Rabi model with a Stark term and a Kerr term: lowest level of a sector

A doublet (σz = ±1, σ₊ = σ₋† = |↑⟩⟨↓|) couples to an untruncated oscillator a. In units of a's quantum,
H = a†a + 2.5σz − 0.5σz a†a + 0.2a†²a² + 0.4(a + a†)(σ₊ + σ₋).
Enclose the lowest energy E among the states that H connects to |0,↑⟩ (no quanta).

Bounds are rounded outwards (lower ones down, upper ones up). Gaps, misses and percentage errors come from the printed numbers.

aσ₋ annihilates |0,↑⟩, and a†σ₋ and a†σ₊ alternately generate |0,↑⟩, |1,↓⟩, |2,↑⟩, |3,↓⟩, |4,↑⟩, …. In this chain d(n) = ⟨n|H|n⟩ and β(n) = ⟨n−1|H|n⟩², counting sites from 0.
|2j,↑⟩: d(2j) = 2j + 2.5 − 0.5(2j) + 0.2(2j)(2j−1) = 0.8j² + 0.6j + 2.5, β(2j) = 0.16(2j).
|2j+1,↓⟩: d(2j+1) = (2j+1) − 2.5 + 0.5(2j+1) + 0.2(2j+1)(2j) = 0.8j² + 3.4j − 1, β(2j+1) = 0.16(2j+1).
Thus d = 2.5, −1, 3.9, 3.2, 6.9, 9, 11.5, 16.4, … and β = 0, 0.16, 0.32, 0.48, 0.64, 0.8, 0.96, 1.12, ….

For any weight q > 0, a link can lower the energy by at most qψ(n)² + (β/q)ψ(n−1)², by a completed square. So H ≥ diag R, with R(n) = d(n) − q(n) − β(n+1)/q(n+1) and q(0) = 0. The weights q(2j) = 1.25(2j) and q(2j+1) = 0.0625(2j+1) give
R(2j) = 0.8j² + 0.6j + 2.5 − 1.25(2j) − 2.56 = 0.8j² − 1.9j − 0.06,
R(2j+1) = 0.8j² + 3.4j − 1 − 0.0625(2j+1) − 0.128 = 0.8j² + 3.275j − 1.1905.
So R = −0.06, −1.1905, −1.16, 2.8845, −0.66, … and E ≥ R(1) = −1.1905.

Now keep sites 0 to 3 exact. For the tail, q(2j) = 1.25(2j) and q(2j+1) = 1.25(2j+1) give
R(2j) = 0.8j² + 0.6j + 2.5 − 1.25(2j) − 0.128 = 0.8j² − 1.9j + 2.372,
R(2j+1) = 0.8j² + 3.4j − 1 − 1.25(2j+1) − 0.128 = 0.8j² + 0.9j − 2.378.
Beyond site 3, R(n) ≥ R(4) = 1.772 ≥ x = −1.1098, so there the pivots of H − x, eliminated inwards by p(n) = d(n) − x − β(n+1)/p(n+1), are at least q(n). From q(4) = 5, rounding down:
p(3): 4.3098 − 0.64/5 → 4.1818
p(2): 5.0098 − 0.48/4.1818 → 4.895
p(1): 0.1098 − 0.32/4.895 → 0.0444
p(0): 3.6098 − 0.16/0.0444 → 0.0061
All are positive, so E ≥ −1.1098. The state ψ = (11, −100, 12, −2) has Σψ² = 10269 and Σdψ² = 302.5 − 10000 + 561.6 + 12.8 = −9123.1, and the links subtract 2(1100√0.16 + 1200√0.32 + 24√0.48) ≥ 2270.9, so ⟨H⟩ ≤ (−9123.1 − 2270.9)/10269 ≤ −1.1095.

The coupling lowers the level by S = d(1) − E ≈ 0.110. Each row is a separate certificate, whose pivots keep more digits than the worked ones.
last site kept | lower (pivots) | upper (chain cut there) | gap/S | time
1 | −1.18 | −1.04 | 1.3 | 3 ms
2 | −1.1099 | −1.1082 | 0.015 | 3 ms
3 | −1.109700 | −1.109654 | 4.2e-4 | 4 ms
4 | −1.10968249 | −1.10968202 | 4.3e-6 | 3 ms
5 | −1.1096823109 | −1.1096823072 | 3.4e-8 | 3 ms

The bound −1.1905 misses by 73% of S, of which 19% is ⟨R⟩ − R(1) and 81% the dropped squares. Uncertified, ⟨a†a⟩ ≈ 1.00 and ⟨σz⟩ ≈ −0.950.

Second-order perturbation theory about site 1 gives −1 − 0.16/3.5 − 0.32/4.9 ≈ −1.1110, which is too low by 1.2% of S. Without the even links (rotating-wave approximation) the lowest level is in the pair |0,↑⟩, |1,↓⟩, at 0.75 − √(1.75² + 0.16) ≈ −1.0451, which is too high by 59% of S.

With the couplings scaled by λ, new round weights, and the miss and S taken from each row's upper bound:
λ | bound from the least R | E | its miss/S
0.25 | −1.01300 | [−1.00694, −1.00693] | 88%
0.5 | −1.0520 | [−1.0277, −1.0276] | 88%
1.5 | −1.400 | [−1.244, −1.243] | 65%
2 | −1.720 | [−1.426, −1.425] | 69%
3 | −2.400 | [−1.921, −1.920] | 52%